How densely can fermions fill a Landau level with some angular momenta forbidden?

Spinless fermions occupy one Landau level of the infinite plane, with magnetic length 1, and m is a pair's relative angular momentum. We bound the greatest filling ν, in particles per flux quantum, at which (a) no pair has m = 1 or 5; (b) no pair has m = 1, 3 or 9; (c) no pair has m = 1, 5, 7 or 9.

Ceilings on ν are rounded up, and ratios come from the printed numbers.

The guiding centres Rⱼ have a structure factor s = ⟨|Σⱼ exp(ik·Rⱼ)|²⟩/N ≥ 0, averaged over angles and without the mean density's peak. Write x = k² and [f] = ∫s f exp(−x/2) dx. A particle has on average aₘ = 2ν − 2(−1)ᵐ + [Lₘ] ≥ 0 partners of relative angular momentum m, with Laguerre's Lₘ(x). The statistics make aₘ = 0 for even m. A nonnegative function has a nonnegative moment, and adding amplitudes until only ν is left caps ν. Interval arithmetic proves each inequality for all x ≥ 0.

Those are the pair constraints. For three-fermion operators O, ⟨O†O + OO†⟩ ≥ 0 gives matrix conditions on the same unknowns. T2 is for a pair with odd m and a hole with angular momentum j about it, up to some m + j. Its diagonal is aₘ/4 + [ψ] ≥ 1, where ψ = 2(i!/(i + l)!) xˡ Lᵢ⁽ˡ⁾(x)² exp(−x/2), i = min(m, j) and l = |m − j|.

(a) a₁ = a₅ = 0. Laughlin's Π(zᵢ − zⱼ)⁷ reaches ν = 1/7. Use T2 for m = 1 and j = 4, with ψ = (1/12)x³(4 − x)² exp(−x/2). The optimum with pair constraints alone violates it, with a₁/4 + [ψ] = 0.453.
W = 0.622L₀ + 0.24675L₁ + 0.136L₂ − 0.003L₄ − 0.001L₅ − 0.093ψ = 1.00075 − 0.50175x + 0.108x²/2 + 0.022x³/6 − 0.008x⁴/24 + 0.001x⁵/120 − 0.093ψ ≥ 0

x | 0.5 | 1 | 2 | 3.4 | 6.9 | 10 | 15
W | 0.755 | 0.514 | 0.146 | 0.002 | 0.009 | 0.670 | 5.702

So 0 ≤ [W] + 0.093(a₁/4 + [ψ] − 1) = 0.9255 − 2.0015ν, and ν ≤ 0.4625.

(b) a₁ = a₃ = a₉ = 0. Laughlin's Π(zᵢ − zⱼ)¹¹ reaches ν = 1/11. Use T2 for m = 1 and j = 2, with ψ = x(2 − x)² exp(−x/2). The optimum with pair constraints alone violates it, with a₁/4 + [ψ] = 0.792.
W = 0.4465L₀ + 0.176775L₁ + 0.2312L₂ + 0.1232L₃ + 0.0357L₄ − 0.0067L₆ − 0.0046L₇ − 0.0018L₈ − 0.0004L₉ − 0.2265ψ = 0.999875 − 1.061175x + 0.5531x²/2 + 0.1634x³/6 − 0.4022x⁴/24 + 0.288x⁵/120 − 0.1229x⁶/720 + 0.0334x⁷/5040 − 0.0054x⁸/40320 + 0.0004x⁹/362880 − 0.2265ψ ≥ 0

x | 0.5 | 1 | 2.1 | 4.4 | 7 | 9.7 | 15
W | 0.342 | 0.091 | 0.0001 | 0.0001 | 0.015 | 0.001 | 0.108

So 0 ≤ [W] + 0.0046a₇ + 0.2265(a₁/4 + [ψ] − 1) = 0.59335 − 1.99975ν, and ν ≤ 0.2968.

(c) a₁ = a₅ = a₇ = a₉ = 0. Laughlin's Π(zᵢ − zⱼ)¹¹ reaches ν = 1/11. Use T2 for m = 1 and j = 4, with ψ = (1/12)x³(4 − x)² exp(−x/2). The optimum with pair constraints alone violates it, with a₁/4 + [ψ] = 0.699.
W = 0.349L₀ + 0.05375L₁ + 0.181L₂ + 0.054L₄ + 0.111L₅ + 0.108L₆ + 0.074L₇ + 0.043L₈ + 0.019L₉ + 0.008L₁₀ − 0.337ψ = 1.00075 − 2.94775x + 7.037x²/2 − 11.04x³/6 + 11.903x⁴/24 − 9.131x⁵/120 + 5.106x⁶/720 − 2.062x⁷/5040 + 0.574x⁸/40320 − 0.099x⁹/362880 + 0.008x¹⁰/3628800 − 0.337ψ ≥ 0

x | 0.5 | 1.1 | 2 | 4 | 8.3 | 15
W | 0.172 | 0.001 | 0.034 | 0.001 | 0.011 | 2.071

So 0 ≤ [W] + 0.337(a₁/4 + [ψ] − 1) = 0.6335 − 2.0015ν, and ν ≤ 0.3166.

Optimized ceilings on ν follow, first from the pair constraints up to a given m, and last with one group of them left out.

Constraints | (a) | (b) | (c) | Time
m ≤ 5 | 0.5001 | – | – | 0.02 s
m ≤ 7 | 0.4499 | – | – | 0.02 s
m ≤ 9 | – | 0.3223 | 0.4496 | 0.04 s
m ≤ 11 | 0.4472 | 0.3222 | 0.3664 | 0.04 s
m ≤ 15 | 0.4471 | 0.3172 | 0.3609 | 0.05 s
m ≤ 19 | 0.4454 | 0.3167 | 0.3523 | 0.06 s
pairs and T2 to 4 | 0.4454 | 0.2955 | 0.3523 | 0.07 s
pairs and T2 to 10 | 0.3616 | 0.2697 | 0.2893 | 0.2 s
pairs and T2 to 16 | 0.3310 | 0.2583 | 0.2527 | 0.7 s
m ≤ 19 without aₘ ≥ 0 | 0.4481 | 0.3202 | 0.3606 | –

So the greatest filling lies (a) between 1/7 and 0.3310, a ratio of 2.32; (b) between 1/11 and 0.2583, a ratio of 2.84; (c) between 1/11 and 0.2527, a ratio of 2.78. With pair constraints alone, the relaxations' optima begin with these uncertified amplitudes, where 0 means under 0.0005:

m | 1 | 3 | 5 | 7 | 9 | 11
(a) aₘ | 0 | 4.49 | 0 | 0.11 | 4.43 | 3.80
(b) aₘ | 0 | 0 | 5.09 | 0.93 | 0 | 0
(c) aₘ | 0 | 3.68 | 0 | 0 | 0 | 4.06